11 particles with the Riesz repulsion 1/r⁶ in a periodic 3D cell

11 identical classical particles lie in a periodic cell of volume 11, which is a right prism over a 60° rhombus, with c/a = √(8/3). They and their images interact by v(r) = 1/r⁶. Enclose e₀, the least value of the energy per particle e.

Bounds, including those on the frustration, are rounded outwards (lower ones down, upper ones up). Gaps come from the printed bounds.

The edges are 1.981, 1.981, 3.236, and the wave exp(2πik·x) with indices (n₁ n₂ n₃) has k² = q/94.217, where q = 32n₁² + 32n₂² + 9n₃² − 32n₁n₂. Take Ewald's split v = s + w with s = ∫ exp(−τr²) τ² dτ/Γ(3) over τ > π, and let a hat denote the Fourier transform. Then e = b + ½ Σ s(r) + ½ Σ m ŵ(k). The first sum is over a particle's partners and images, averaged over particles, and the second over k ≠ 0, with m = |Σ exp(2πik·x)|²/121. The constant is b = [ŵ(0) − w(0)]/2 = 2.5839. Both sums are nonnegative, so e₀ ≥ 2.58.

A Bravais lattice fits if its reciprocal basis has integer indices with determinant ±11. The best found are:
basis | q | first three r (partners) | ½ Σ s | ½ Σ m ŵ | e, at most
(1 −1 0) (1 0 3) (2 1 −2) | 96, 113, 132 | 0.981 (2), 1.081 (2), 1.163 (4) | 0.910 | 0.322 | 3.816
(1 2 0) (1 −1 −1) (1 0 3) | 96, 105, 113 | 0.936 (2), 1.105 (2), 1.134 (4) | 1.122 | 0.359 | 4.065
(1 0 2) (1 2 −1) (1 −1 −2) | 68, 105, 132 | 0.876 (2), 0.997 (2), 1.163 (2) | 1.81 | 0.52 | 4.92
(1 0 2) (1 −1 −1) (2 2 −1) | 68, 105, 137 | 0.838 (2), 1.014 (2), 1.269 (2) | 2.22 | 0.55 | 5.36
The best of 304 numerical descents is lower by 0.033. A particle's nearest partners average 2 at 1.01, 5.27 at 1.07–1.15, 1.82 at 1.16–1.19, 0.73 at 1.21, 1.09 at 1.24–1.25 and 0.91 at 1.26–1.28, and its verified energy gives e₀ ≤ 3.783.

Following Delsarte and Yudin, move a function g(x) = Σ g_k cos(2πk·x)/11 from the first sum to the second. Both stay nonnegative if g lies below s summed over images and g_k ≥ −ŵ(k), and the bound rises by [g₀ − g(0)]/2. Linear programs find g, and Taylor bounds on boxes prove the inequality. Gaps are relative to the 1.20 between b and the upper bound. Unused waves have g_k = 0, so their ½ Σ m ŵ is dropped, which is listed for the best trial on the same scale. The relaxed (dual) optimum can give an unused wave an impossible m ≤ −0.002, and the first with k² < 5.5 is named.
q up to | waves | lower bound | gap | dropped | violated | seconds
32 | 8 | 2.73 | 88% | 27% | m(0 0 2) = −0.39 | 0.2
68 | 34 | 3.245 | 45% | 24% | m(0 0 3) = −0.34 | 0.2
113 | 66 | 3.423 | 30% | 8.3% | m(2 2 2) = −0.069 | 0.2
225 | 160 | 3.621 | 14% | 0.12% | m(2 2 4) = −0.35 | 0.4
324 | 312 | 3.654 | 11% | under 0.1% | m(2 2 5) = −0.010 | 0.6
452 | 524 | 3.654 | 11% | under 0.1% | m(1 1 7) = −0.19 | 0.4
So 3.654 ≤ e₀ ≤ 3.783.

Some waves of the best certificate, with m averaged over those related by symmetry (uncertified; 0 means zero within the solvers' tolerance):
indices | number | q | k | ŵ | ŵ + g_k | m, relaxed | m, trial
(0 0 1) | 2 | 9 | 0.309 | 5.70 | 9.22 | 0 | 0.0003
(1 1 0) | 6 | 32 | 0.583 | 1.79 | 3.06 | 0 | 2×10⁻⁶
(0 0 2) | 2 | 36 | 0.618 | 1.48 | 2.60 | 0 | 3×10⁻⁵
(1 1 1) | 12 | 41 | 0.660 | 1.18 | 1.96 | 0 | 0.0002
(1 1 2) | 12 | 68 | 0.850 | 0.370 | 0.442 | 0 | 0.019
(0 0 3) | 2 | 81 | 0.927 | 0.217 | 0.166 | 0 | 1×10⁻⁵
(2 1 0) | 6 | 96 | 1.009 | 0.118 | 0 | 0.22 | 0.18
(2 1 1) | 12 | 105 | 1.056 | 0.0827 | 0 | 0.041 | 0.013
(1 1 3) | 12 | 113 | 1.095 | 0.0604 | 0 | 0.27 | 0.31
(2 2 0) | 6 | 128 | 1.166 | 0.0336 | 0 | 0.37 | 0.18
(2 1 2) | 12 | 132 | 1.184 | 0.0288 | 0 | 0.33 | 0.27
(2 2 1) | 12 | 137 | 1.206 | 0.0238 | 0 | 0.022 | 0.22
(0 0 4) | 2 | 144 | 1.236 | 0.0182 | 0 | 0.22 | 7×10⁻⁷
(2 2 2) | 12 | 164 | 1.319 | 0.00849 | 0.021 | 0 | 0.0041
Over all waves, and from unrounded values, the trial's ½ Σ (ŵ + g_k) m is 46% of the gap, with 39% from (1 1 2), and its pairs' s − g is the rest.

The infinite fcc crystal has e = 3.6135. This cell provably frustrates it, by between 0.040 and 0.17 per particle.